# Completing a square for each off-diagonal term: one C–C π bond and one lone pair of the cation C=[C+]S with its C1–C2 bond stretched to 1.45 Å

The cation C₂H₃S⁺ (SMILES C=[C+]S, with its heavy atoms numbered from the left), with its C1–C2 bond stretched from 1.27 to 1.45 Å. We keep 4 electrons in 3 localized RHF/cc-pVDZ orbitals, and freeze the other 26. Filled in the mean field: 1 = sp(S), 2 = π(C1–C2). Empty: 3 = π*(C1–C2). Only the repulsion integrals that round to at least 20 millihartree in size are kept, and the mean field of the others is included in h.

H = Σ h_pq E_pq + ½ Σ (pq|rs) (E_pq E_rs − δ_qr E_ps), where E_pq = a†_p↑ a_q↑ + a†_p↓ a_q↓. It is defined by these rounded integrals, in units of 10 millihartree, with h_pq = h_qp and (pq|rs) = (qp|rs) = (rs|pq). Any others are zero.
h11 = −196, h22 = −154, h33 = −122, h12 = −4, h23 = 13
(11|11) = 59, (11|22) = 22, (11|33) = 20, (22|22) = 45, (22|33) = 44, (33|33) = 49
(23|23) = 13
(11|13) = 4, (11|23) = −5, (22|13) = −2, (22|23) = −4, (33|13) = −2, (33|23) = 3

Proved bounds are rounded outwards, the gaps between them come from the printed numbers, and a number after “at most” is rounded up. Means, estimates and other approximate numbers below are rounded one at a time, so a list of them can miss its exact total in the last digit, and one that shows as zero may just be small. The bounds and gains that are used to compare choices come from unrounded coefficients, so a proof with rounded ones can differ from them. Choices that are combined are tuned again together, so their gains do not simply add.

The aim is to bound the lowest energy E with two up and two down electrons from below, by using the Cauchy–Schwarz inequality to trade every term that moves electrons for terms that only count them.

## A trial state

H is small enough to diagonalize numerically, so we use the ground state and its energy to choose a short trial state, allowing up to nine configurations and 30 determinants in all. For an upper bound, mix these configurations, where |2↑↓⟩ means a†_1↑ a†_1↓ a†_2↑ a†_3↓ acting on the vacuum, and so on:
φ1 = |220⟩
φ2 = |202⟩
φ3 = |2↑↓⟩ − |2↓↑⟩
The determinant |220⟩ has the energy −2·196 − 2·154 + 59 + 45 + 4·22 = −508. By the Slater–Condon rules, the lower triangle of ⟨φi|H + 508|φj⟩ is
φ1: 0
φ2: 13, 60
φ3: −2, 12, 80
Take ψ = 50 φ1 − 11 φ2 + 3 φ3. Then ⟨ψ|H + 508|ψ⟩ = −7712 and ⟨ψ|ψ⟩ = 2639, so E ≤ −508 − 7712/2639 ≤ −510.92.

## The terms to pay for

Write a1 = a_1↑ and b1 = a_1↓, x1 = a1†a1 and y1 = b1†b1 for their occupations, x1′ = 1 − x1, and so on. Let D be the part of H that is diagonal in these occupations. The ground state can be taken even or odd under reversing all spins. Then a term and its mirror image have the same mean, so we add their coefficients, and we average over each determinant and its mirror image. Measured from −508, D has the values
|220⟩ 0, |2↑↓⟩ 27, |202⟩ 60, |↑2↓⟩ 66, |↑↓2⟩ 100, |022⟩ 200

The amplitude of a single hop can depend on the other occupations. Wherever the hop can act, we can rewrite it by using x + x′ = 1 and the fixed numbers of electrons: the x′ add up to 1 and the y′ add up to 1. We choose the form whose pieces will be cheapest, which usually means factors that are rarely 1 in ψ:
a2†a1: −8 becomes −8 y1′ − 8 y2′ − 8 y3′
a3†a1: 8 y1 − 4 x2 − 4 y2 − 4 y3 becomes −12 y1′
a3†a2: 26 − 10 x1 − 10 y1 − 8 y2 + 6 y3 becomes 14 y1′ + 12 y2′ − 2 y3′

The rest of H is then Σ t (X + X†), with these terms.

| term | X | t | 2t ⟨X⟩ in ψ |
| --- | --- | --- | --- |
| 1 | a2†b3†b2a3 | 13 | 0.09 |
| 2 | a3†b3†b2a2 | 13 | −5.42 |
| 3 | y1′a2†a1 | −8 | 0.00 |
| 4 | y2′a2†a1 | −8 | 0.00 |
| 5 | y3′a2†a1 | −8 | 0.00 |
| 6 | y1′a3†a1 | −12 | 0.00 |
| 7 | y1′a3†a2 | 14 | 0.00 |
| 8 | y2′a3†a2 | 12 | −0.30 |
| 9 | y3′a3†a2 | −2 | −0.23 |

## Choosing how to factor each term

If X = ±A†B, and α and β are positive with αβ ≥ t², then
α A†A + β B†B + t (X + X†) = (αA ± tB)†(αA ± tB)/α + (β − t²/α) B†B ≥ 0.
So the term can be traded for −α A†A − β B†B, which is diagonal. In a state where these two have the means p and q, the best ratio is α/β = q/p, and the trade costs 2|t| √(pq). We want the factoring with the smallest pq, among those with at most two fermion operators in each factor. To estimate p and q, use ψ, adding 0.001 to the probability of every determinant, without normalizing again, so that none is free.

Term 1, a2†b3†b2a3:
(b3a2)†(b2a3): ⟨x2y3⟩ ≈ 0.0074 and ⟨x3y2⟩ ≈ 0.0074, which costs about 0.19
−(b2†a2)†(b3†a3): ⟨x2y2′⟩ ≈ 0.0054 and ⟨x3y3′⟩ ≈ 0.0054, which costs about 0.14
(a3†a2)†(b3†b2): ⟨x2x3′⟩ ≈ 0.954 and ⟨y2y3′⟩ ≈ 0.954, which costs about 24.80
(b2†b3)†(a2†a3): ⟨y2′y3⟩ ≈ 0.0523 and ⟨x2′x3⟩ ≈ 0.0523, which costs about 1.36
−(a3†b3)†(a2†b2): ⟨x3′y3⟩ ≈ 0.0054 and ⟨x2′y2⟩ ≈ 0.0054, which costs about 0.14
(a3†b2†)†(a2†b3†): ⟨x3′y2′⟩ ≈ 0.0044 and ⟨x2′y3′⟩ ≈ 0.0044, which costs about 0.11
Take (a3†b2†)†(a2†b3†).

Term 2, a3†b3†b2a2:
(b3a3)†(b2a2): ⟨x3y3⟩ ≈ 0.0499 and ⟨x2y2⟩ ≈ 0.9513, which costs about 5.66
−(b2†a3)†(b3†a2): ⟨x3y2′⟩ ≈ 0.0479 and ⟨x2y3′⟩ ≈ 0.9493, which costs about 5.54
(a2†a3)†(b3†b2): ⟨x2′x3⟩ ≈ 0.05226 and ⟨y2y3′⟩ ≈ 0.95374, which costs about 5.80
(b2†b3)†(a3†a2): ⟨y2′y3⟩ ≈ 0.05226 and ⟨x2x3′⟩ ≈ 0.95374, which costs about 5.80
−(a2†b3)†(a3†b2): ⟨x2′y3⟩ ≈ 0.0479 and ⟨x3′y2⟩ ≈ 0.9493, which costs about 5.54
(a2†b2†)†(a3†b3†): ⟨x2′y2′⟩ ≈ 0.0469 and ⟨x3′y3′⟩ ≈ 0.9483, which costs about 5.48
Take (a2†b2†)†(a3†b3†).

Term 7, y1′a3†a2:
(b1†a3)†(b1†a2): ⟨x3y1′⟩ ≈ 0.002 and ⟨x2y1′⟩ ≈ 0.002, which costs about 0.06
−(a2†b1†)†(a3†b1†): ⟨x2′y1′⟩ ≈ 0.001 and ⟨x3′y1′⟩ ≈ 0.001, which costs about 0.03
(y1′)†(a3†a2): ⟨y1′⟩ ≈ 0.003 and ⟨x2x3′⟩ ≈ 0.954, which costs about 1.50
(a2†a3)†(y1′): ⟨x2′x3⟩ ≈ 0.052 and ⟨y1′⟩ ≈ 0.003, which costs about 0.35
Take −(a2†b1†)†(a3†b1†).

Term 8, y2′a3†a2:
(b2†a3)†(b2†a2): ⟨x3y2′⟩ ≈ 0.0479 and ⟨x2y2′⟩ ≈ 0.0054, which costs about 0.39
−(a2†b2†)†(a3†b2†): ⟨x2′y2′⟩ ≈ 0.0469 and ⟨x3′y2′⟩ ≈ 0.0044, which costs about 0.34
(y2′)†(a3†a2): ⟨y2′⟩ ≈ 0.0523 and ⟨x2x3′⟩ ≈ 0.9537, which costs about 5.36
(a2†a3)†(y2′): ⟨x2′x3⟩ ≈ 0.052 and ⟨y2′⟩ ≈ 0.052, which costs about 1.25
Take −(a2†b2†)†(a3†b2†).

Term 9, y3′a3†a2:
(b3†a3)†(b3†a2): ⟨x3y3′⟩ ≈ 0.0054 and ⟨x2y3′⟩ ≈ 0.9493, which costs about 0.29
−(a2†b3†)†(a3†b3†): ⟨x2′y3′⟩ ≈ 0.0044 and ⟨x3′y3′⟩ ≈ 0.9483, which costs about 0.26
(y3′)†(a3†a2): ⟨y3′⟩ ≈ 0.9537 and ⟨x2x3′⟩ ≈ 0.9537, which costs about 3.81
(a2†a3)†(y3′): ⟨x2′x3⟩ ≈ 0.052 and ⟨y3′⟩ ≈ 0.954, which costs about 0.89
Take −(a2†b3†)†(a3†b3†).

## Balancing the squares

Factor the other terms by the same rule. The bound will be the lowest value of what is left of D, so no determinant may be lowered too far. Each proof is tuned with a small margin for rounding and a slight preference for small α and β, which can lower its bound a little. With the ratios that suit ψ, |2↑↓⟩ would be left at about −22.1. Shifting the ratios numerically, to make the lowest value as high as possible, gives these.

| term | t | X | α A†A | β B†B | slack in ψ |
| --- | --- | --- | --- | --- | --- |
| 1 | 13 | (a3†b2†)†(a2†b3†) | 13 x3′y2′ | 13 x2′y3′ | 0.18 |
| 2 | 13 | (a2†b2†)†(a3†b3†) | 55.5 x2′y2′ | 3.05 x3′y3′ | 0.02 |
| 3 | −8 | −(a1†b1†)†(a2†b1†) | 8 x1′y1′ | 8 x2′y1′ | 0.00 |
| 4 | −8 | −(a1†b2†)†(a2†b2†) | 179 x1′y2′ | 0.36 x2′y2′ | 0.02 |
| 5 | −8 | −(a1†b3†)†(a2†b3†) | 108 x1′y3′ | 0.6 x2′y3′ | 0.00 |
| 6 | −12 | −(a1†b1†)†(a3†b1†) | 12 x1′y1′ | 12 x3′y1′ | 0.00 |
| 7 | 14 | −(a2†b1†)†(a3†b1†) | 14 x2′y1′ | 14 x3′y1′ | 0.00 |
| 8 | 12 | −(a2†b2†)†(a3†b2†) | 7.28 x2′y2′ | 19.8 x3′y2′ | 0.10 |
| 9 | −2 | −(a2†b3†)†(a3†b3†) | 14 x2′y3′ | 0.29 x3′y3′ | 0.10 |

What is left of D is
|220⟩ −3.34, |2↑↓⟩ −3.2, |202⟩ −3.14, |↑2↓⟩ −1, |↑↓2⟩ −0.5, |022⟩ 180
Its lowest value gives E ≥ −508 − 3.34 = −511.34. That is at most 0.42 below the upper bound. The slacks in the table account for 0.42, and determinants that are left above the lowest for 0.01. Rounding accounts for the remaining −0.01.

## Looking for better squares

No ratios can do much better with these squares, because they can't rule out a mixture of determinants with about these probabilities, each including its mirror image, in which the terms lower the energy by as much as the squares allow:
|220⟩ 0.914, |2↑↓⟩ 0.036, |202⟩ 0.050, |↑2↓⟩ 0.00015, |↑↓2⟩ 0.00017
These are rounded, and any under 0.000001 are left out, so they may not add up to exactly 1.

A new square can help only if it rules that mixture out.
- Another factoring can help only if its pq is smaller for the mixture.
- Putting 1 = a†a + aa† between A† and B, for any spin orbital, gives factors with one more fermion operator, which lower fewer determinants.
- A square of two products lets its term lower the energy, whatever its sign in ψ. If the term doesn't really lower the energy, add a third product that cancels the other two on ψ. Its cross terms change other terms' coefficients.

For each term, we scan all the other factorings, and all the ways to insert 1 just once in its present factoring, to find which cost least for the mixture. We also scan the terms' factors for a third product that cancels well. The candidates are the most promising few of each kind, judged by their costs and by the terms' signs in ψ.

With the best unrounded ratios, the squares so far give about −511.31. Here are the candidates that the scan picks, with costs from the unrounded probabilities, and each with the rise from that when all the ratios are balanced again (computed, not proved).
1. Square a3†b2† + a2†b3† − 0.55 a2†b2† for term 1. That term's full cost for the mixture is 0.47, and it contributes 0.09 in ψ. Rise: 0.34.
2. Factor some of term 7 as (b1†a3)†(b1†a2). Its cost for the mixture goes from 0.00 to 0.00. Rise: 0.00.
3. Square a2†b2† − a3†b2† − 2.7 a2†b3† for term 8. That term's full cost for the mixture is 0.72, and it contributes −0.30 in ψ. Rise: 0.30.
4. Factor some of term 9 as (b3†a3)†(b3†a2). Its cost for the mixture goes from 0.51 to 0.52. Rise: 0.00.
We add them in turn, largest rise first, and keep up to four that each gain more than 0.03 plus 6% of the gap to the upper bound, both alone and on top of those already kept. If together they close less than 15% of that gap, we keep none.
Take candidate 1, for a bound of about −510.97.

We scan again, and try three candidates, but none raises the bound by as much as 0.01 (computed, not proved).

## The improved proof

With |A|² = A†A, subtract
10.9|a3†b2† + a2†b3† − 0.55 a2†b2†|², which takes 10.9 x3′y2′ + 10.9 x2′y3′ + 3.29725 x2′y2′ from D
That leaves t = 2.1 for term 1 and t = 0.01 for term 8.

| term | t | X | α A†A | β B†B | slack in ψ |
| --- | --- | --- | --- | --- | --- |
| 1 | 2.1 | (a3†b2†)†(a2†b3†) | 2.1 x3′y2′ | 2.1 x2′y3′ | 0.03 |
| 2 | 13 | (a2†b2†)†(a3†b3†) | 59.1 x2′y2′ | 2.86 x3′y3′ | 0.00 |
| 3 | −8 | −(a1†b1†)†(a2†b1†) | 8 x1′y1′ | 8 x2′y1′ | 0.00 |
| 4 | −8 | −(a1†b2†)†(a2†b2†) | 171 x1′y2′ | 0.38 x2′y2′ | 0.02 |
| 5 | −8 | −(a1†b3†)†(a2†b3†) | 48 x1′y3′ | 1.34 x2′y3′ | 0.00 |
| 6 | −12 | −(a1†b1†)†(a3†b1†) | 12 x1′y1′ | 12 x3′y1′ | 0.00 |
| 7 | 14 | −(a2†b1†)†(a3†b1†) | 14 x2′y1′ | 14 x3′y1′ | 0.00 |
| 8 | 0.01 | −(a2†b2†)†(a3†b2†) | 0.01 x2′y2′ | 0.03 x3′y2′ | 0.00 |
| 9 | −2 | −(a2†b3†)†(a3†b3†) | 32 x2′y3′ | 0.13 x3′y3′ | 0.00 |

What is left of D is
|220⟩ −2.99, |2↑↓⟩ −2.685, |202⟩ −2.78725, |↑2↓⟩ 29, |↑↓2⟩ 3.5, |022⟩ 180
Its lowest value gives E ≥ −508 − 2.99 = −510.99. That is at most 0.07 below the upper bound. The slacks in the table account for 0.05, the squares of three products for 0.00, and determinants that are left above the lowest for 0.01. Rounding accounts for the remaining 0.01.

## Result

So −510.99 ≤ E ≤ −510.92 is proved for this Hamiltonian. The window is 0.07 wide (about 0.70 millihartree), against the 2.92 by which the upper bound lies below the lowest determinant. Diagonalizing in floating point gives E ≈ −510.94, which isn't part of the proof.

# The same method for one C–C π bond and one lone pair of the cation C=[C+]S with its C1–C2 bond stretched to 1.90 Å

The cation C₂H₃S⁺ (SMILES C=[C+]S, with its heavy atoms numbered from the left), with its C1–C2 bond stretched from 1.27 to 1.90 Å. We keep 4 electrons in 3 localized RHF/cc-pVDZ orbitals, and freeze the other 26. Filled in the mean field: 1 = sp(S), 2 = π(C1–C2). Empty: 3 = π*(C1–C2). Only the repulsion integrals that round to at least 20 millihartree in size are kept, and the mean field of the others is included in h.

H = Σ h_pq E_pq + ½ Σ (pq|rs) (E_pq E_rs − δ_qr E_ps), where E_pq = a†_p↑ a_q↑ + a†_p↓ a_q↓. It is defined by these rounded integrals, in units of 10 millihartree, with h_pq = h_qp and (pq|rs) = (qp|rs) = (rs|pq). Any others are zero.
h11 = −194, h22 = −143, h33 = −118, h12 = −3, h13 = −1, h23 = 16
(11|11) = 59, (11|22) = 22, (11|33) = 18, (22|22) = 42, (22|33) = 39, (33|33) = 47
(23|23) = 13
(11|13) = 4, (11|23) = −5, (22|13) = −2, (22|23) = −6, (33|13) = −2, (33|23) = 5

The aim is to bound the lowest energy E with two up and two down electrons from below, by using the Cauchy–Schwarz inequality to trade every term that moves electrons for terms that only count them.

## A trial state

H is small enough to diagonalize numerically, so we use the ground state and its energy to choose a short trial state, allowing up to nine configurations and 30 determinants in all. For an upper bound, mix these configurations, where |2↑↓⟩ means a†_1↑ a†_1↓ a†_2↑ a†_3↓ acting on the vacuum, and so on:
φ1 = |220⟩
φ2 = |202⟩
φ3 = |2↑↓⟩ − |2↓↑⟩
The determinant |220⟩ has the energy −2·194 − 2·143 + 59 + 42 + 4·22 = −485. By the Slater–Condon rules, the lower triangle of ⟨φi|H + 485|φj⟩ is
φ1: 0
φ2: 13, 39
φ3: 0, 22, 54
Take ψ = 50 φ1 − 18 φ2 + 6 φ3. Then ⟨ψ|H + 485|ψ⟩ = −13572 and ⟨ψ|ψ⟩ = 2896, so E ≤ −485 − 13572/2896 ≤ −489.68.

## The terms to pay for

The ground state can be taken even or odd under reversing all spins. Then a term and its mirror image have the same mean, so we add their coefficients, and we average over each determinant and its mirror image. Measured from −485, D has the values
|220⟩ 0, |2↑↓⟩ 14, |202⟩ 39, |↑2↓⟩ 56, |↑↓2⟩ 82, |022⟩ 182

The amplitude of a single hop can depend on the other occupations. Wherever the hop can act, we can rewrite it by using x + x′ = 1 and the fixed numbers of electrons: the x′ add up to 1 and the y′ add up to 1. We choose the form whose pieces will be cheapest, which usually means factors that are rarely 1 in ψ:
a2†a1: −6 becomes −6 y1′ − 6 y2′ − 6 y3′
a3†a1: −2 + 8 y1 − 4 x2 − 4 y2 − 4 y3 becomes −14 y1′ − 2 y2′ − 2 y3′
a3†a2: 32 − 10 x1 − 10 y1 − 12 y2 + 10 y3 becomes 20 y1′ + 22 y2′

The rest of H is then Σ t (X + X†), with these terms.

| term | X | t | 2t ⟨X⟩ in ψ |
| --- | --- | --- | --- |
| 1 | a2†b3†b2a3 | 13 | 0.32 |
| 2 | a3†b3†b2a2 | 13 | −8.08 |
| 3 | y1′a2†a1 | −6 | 0.00 |
| 4 | y2′a2†a1 | −6 | 0.00 |
| 5 | y3′a2†a1 | −6 | 0.00 |
| 6 | y1′a3†a1 | −14 | 0.00 |
| 7 | y2′a3†a1 | −2 | 0.00 |
| 8 | y3′a3†a1 | −2 | 0.00 |
| 9 | y1′a3†a2 | 20 | 0.00 |
| 10 | y2′a3†a2 | 22 | −1.64 |

## Choosing how to factor each term

Term 1, a2†b3†b2a3:
(b3a2)†(b2a3): ⟨x2y3⟩ ≈ 0.0164 and ⟨x3y2⟩ ≈ 0.0164, which costs about 0.43
−(b2†a2)†(b3†a3): ⟨x2y2′⟩ ≈ 0.01443 and ⟨x3y3′⟩ ≈ 0.01443, which costs about 0.38
(a3†a2)†(b3†b2): ⟨x2x3′⟩ ≈ 0.879 and ⟨y2y3′⟩ ≈ 0.879, which costs about 22.85
(b2†b3)†(a2†a3): ⟨y2′y3⟩ ≈ 0.1273 and ⟨x2′x3⟩ ≈ 0.1273, which costs about 3.31
−(a3†b3)†(a2†b2): ⟨x3′y3⟩ ≈ 0.01443 and ⟨x2′y2⟩ ≈ 0.01443, which costs about 0.38
(a3†b2†)†(a2†b3†): ⟨x3′y2′⟩ ≈ 0.0134 and ⟨x2′y3′⟩ ≈ 0.0134, which costs about 0.35
Take (a3†b2†)†(a2†b3†).

Term 2, a3†b3†b2a2:
(b3a3)†(b2a2): ⟨x3y3⟩ ≈ 0.1159 and ⟨x2y2⟩ ≈ 0.8673, which costs about 8.24
−(b2†a3)†(b3†a2): ⟨x3y2′⟩ ≈ 0.114 and ⟨x2y3′⟩ ≈ 0.865, which costs about 8.16
(a2†a3)†(b3†b2): ⟨x2′x3⟩ ≈ 0.1273 and ⟨y2y3′⟩ ≈ 0.8787, which costs about 8.70
(b2†b3)†(a3†a2): ⟨y2′y3⟩ ≈ 0.1273 and ⟨x2x3′⟩ ≈ 0.8787, which costs about 8.70
−(a2†b3)†(a3†b2): ⟨x2′y3⟩ ≈ 0.114 and ⟨x3′y2⟩ ≈ 0.865, which costs about 8.16
(a2†b2†)†(a3†b3†): ⟨x2′y2′⟩ ≈ 0.113 and ⟨x3′y3′⟩ ≈ 0.864, which costs about 8.12
Take (a2†b2†)†(a3†b3†).

Term 9, y1′a3†a2:
(b1†a3)†(b1†a2): ⟨x3y1′⟩ ≈ 0.002 and ⟨x2y1′⟩ ≈ 0.002, which costs about 0.08
−(a2†b1†)†(a3†b1†): ⟨x2′y1′⟩ ≈ 0.001 and ⟨x3′y1′⟩ ≈ 0.001, which costs about 0.04
(y1′)†(a3†a2): ⟨y1′⟩ ≈ 0.003 and ⟨x2x3′⟩ ≈ 0.879, which costs about 2.05
(a2†a3)†(y1′): ⟨x2′x3⟩ ≈ 0.127 and ⟨y1′⟩ ≈ 0.003, which costs about 0.78
Take −(a2†b1†)†(a3†b1†).

Term 10, y2′a3†a2:
(b2†a3)†(b2†a2): ⟨x3y2′⟩ ≈ 0.1139 and ⟨x2y2′⟩ ≈ 0.0144, which costs about 1.78
−(a2†b2†)†(a3†b2†): ⟨x2′y2′⟩ ≈ 0.1129 and ⟨x3′y2′⟩ ≈ 0.0134, which costs about 1.71
(y2′)†(a3†a2): ⟨y2′⟩ ≈ 0.1273 and ⟨x2x3′⟩ ≈ 0.8787, which costs about 14.72
(a2†a3)†(y2′): ⟨x2′x3⟩ ≈ 0.1273 and ⟨y2′⟩ ≈ 0.1273, which costs about 5.60
Take −(a2†b2†)†(a3†b2†).

## Balancing the squares

Factor the other terms by the same rule. With the ratios that suit ψ, |2↑↓⟩ would be left at about −32.0. Shifting the ratios numerically, to make the lowest value as high as possible, gives these.

| term | t | X | α A†A | β B†B | slack in ψ |
| --- | --- | --- | --- | --- | --- |
| 1 | 13 | (a3†b2†)†(a2†b3†) | 13 x3′y2′ | 13 x2′y3′ | 0.65 |
| 2 | 13 | (a2†b2†)†(a3†b3†) | 20.3 x2′y2′ | 8.33 x3′y3′ | 1.38 |
| 3 | −6 | −(a1†b1†)†(a2†b1†) | 13.7 x1′y1′ | 2.63 x2′y1′ | 0.00 |
| 4 | −6 | −(a1†b2†)†(a2†b2†) | 103 x1′y2′ | 0.35 x2′y2′ | 0.04 |
| 5 | −6 | −(a1†b3†)†(a2†b3†) | 78 x1′y3′ | 0.47 x2′y3′ | 0.01 |
| 6 | −14 | −(a1†b1†)†(a3†b1†) | 51.2 x1′y1′ | 3.83 x3′y1′ | 0.00 |
| 7 | −2 | −(a1†b2†)†(a3†b2†) | 41 x1′y2′ | 0.1 x3′y2′ | 0.00 |
| 8 | −2 | −(a1†b3†)†(a3†b3†) | 33 x1′y3′ | 0.13 x3′y3′ | 0.11 |
| 9 | 20 | −(a2†b1†)†(a3†b1†) | 32 x2′y1′ | 12.5 x3′y1′ | 0.00 |
| 10 | 22 | −(a2†b2†)†(a3†b2†) | 26.5 x2′y2′ | 18.27 x3′y2′ | 1.55 |

What is left of D is
|220⟩ −8.46, |2↑↓⟩ −8.42, |202⟩ −8.15, |↑2↓⟩ −7.665, |↑↓2⟩ −7.315, |022⟩ 117.1
Its lowest value gives E ≥ −485 − 8.46 = −493.46. That is at most 3.78 below the upper bound. The slacks in the table account for 3.74, and determinants that are left above the lowest for 0.04.

## Looking for better squares

No ratios can do much better with these squares, because they can't rule out a mixture of determinants with about these probabilities, each including its mirror image, in which the terms lower the energy by as much as the squares allow:
|220⟩ 0.386, |2↑↓⟩ 0.455, |202⟩ 0.156, |↑2↓⟩ 0.0026, |↑↓2⟩ 0.0010, |022⟩ 0.000011
These are rounded, and any under 0.000001 are left out, so they may not add up to exactly 1.

With the best unrounded ratios, the squares so far give about −493.38. Here are the candidates that the scan picks, with costs from the unrounded probabilities, and each with the rise from that when all the ratios are balanced again (computed, not proved).
1. Square a3†b2† + a2†b3† − 0.67 a2†b2† for term 1. That term's full cost for the mixture is 5.91, and it contributes 0.32 in ψ. Rise: 3.58.
2. Factor some of term 3 as (b1†a2)†(b1†a1). Its cost for the mixture goes from 0.00 to 0.02. Rise: 0.00.
3. Square a1†b2† + a3†b2† − 0.33 a2†b2† for term 7. That term's full cost for the mixture is 0.04, and it contributes 0.00 in ψ. Rise: 0.00.
4. Factor some of term 9 as (b1†a3)†(b1†a2). Its cost for the mixture goes from 0.03 to 0.03. Rise: 0.00.
5. Square a2†b2† − a3†b2† − 2 a2†b3† for term 10. That term's full cost for the mixture is 8.28, and it contributes −1.64 in ψ. Rise: 3.56.
Take candidate 1, for a bound of about −489.80.

We scan again, and try four candidates, but none raises the bound by as much as 0.01 (computed, not proved).

## The improved proof

With |A|² = A†A, subtract
13|a3†b2† + a2†b3† − 0.67 a2†b2†|², which takes 13 x3′y2′ + 13 x2′y3′ + 5.8357 x2′y2′ from D
That leaves t = 0 for term 1 and t = 4.58 for term 10.

| term | t | X | α A†A | β B†B | slack in ψ |
| --- | --- | --- | --- | --- | --- |
| 2 | 13 | (a2†b2†)†(a3†b3†) | 35.5 x2′y2′ | 4.77 x3′y3′ | 0.01 |
| 3 | −6 | −(a1†b1†)†(a2†b1†) | 10 x1′y1′ | 3.6 x2′y1′ | 0.00 |
| 4 | −6 | −(a1†b2†)†(a2†b2†) | 120 x1′y2′ | 0.3 x2′y2′ | 0.03 |
| 5 | −6 | −(a1†b3†)†(a2†b3†) | 33.9 x1′y3′ | 1.07 x2′y3′ | 0.01 |
| 6 | −14 | −(a1†b1†)†(a3†b1†) | 37 x1′y1′ | 5.3 x3′y1′ | 0.00 |
| 7 | −2 | −(a1†b2†)†(a3†b2†) | 17 x1′y2′ | 0.24 x3′y2′ | 0.00 |
| 8 | −2 | −(a1†b3†)†(a3†b3†) | 69 x1′y3′ | 0.06 x3′y3′ | 0.05 |
| 9 | 20 | −(a2†b1†)†(a3†b1†) | 31.5 x2′y1′ | 12.7 x3′y1′ | 0.00 |
| 10 | 4.58 | −(a2†b2†)†(a3†b2†) | 2.06 x2′y2′ | 10.2 x3′y2′ | 0.02 |

What is left of D is
|220⟩ −4.83, |2↑↓⟩ −4.755, |202⟩ −4.6957, |↑2↓⟩ −4.45, |↑↓2⟩ −4.05, |022⟩ 135
Its lowest value gives E ≥ −485 − 4.83 = −489.83. That is at most 0.15 below the upper bound. The slacks in the table account for 0.12, the squares of three products for 0.00, and determinants that are left above the lowest for 0.02. Rounding accounts for the remaining 0.01.

## Result

So −489.83 ≤ E ≤ −489.68 is proved for this Hamiltonian. The window is 0.15 wide (about 1.5 millihartree), against the 4.68 by which the upper bound lies below the lowest determinant. Diagonalizing in floating point gives E ≈ −489.72, which isn't part of the proof.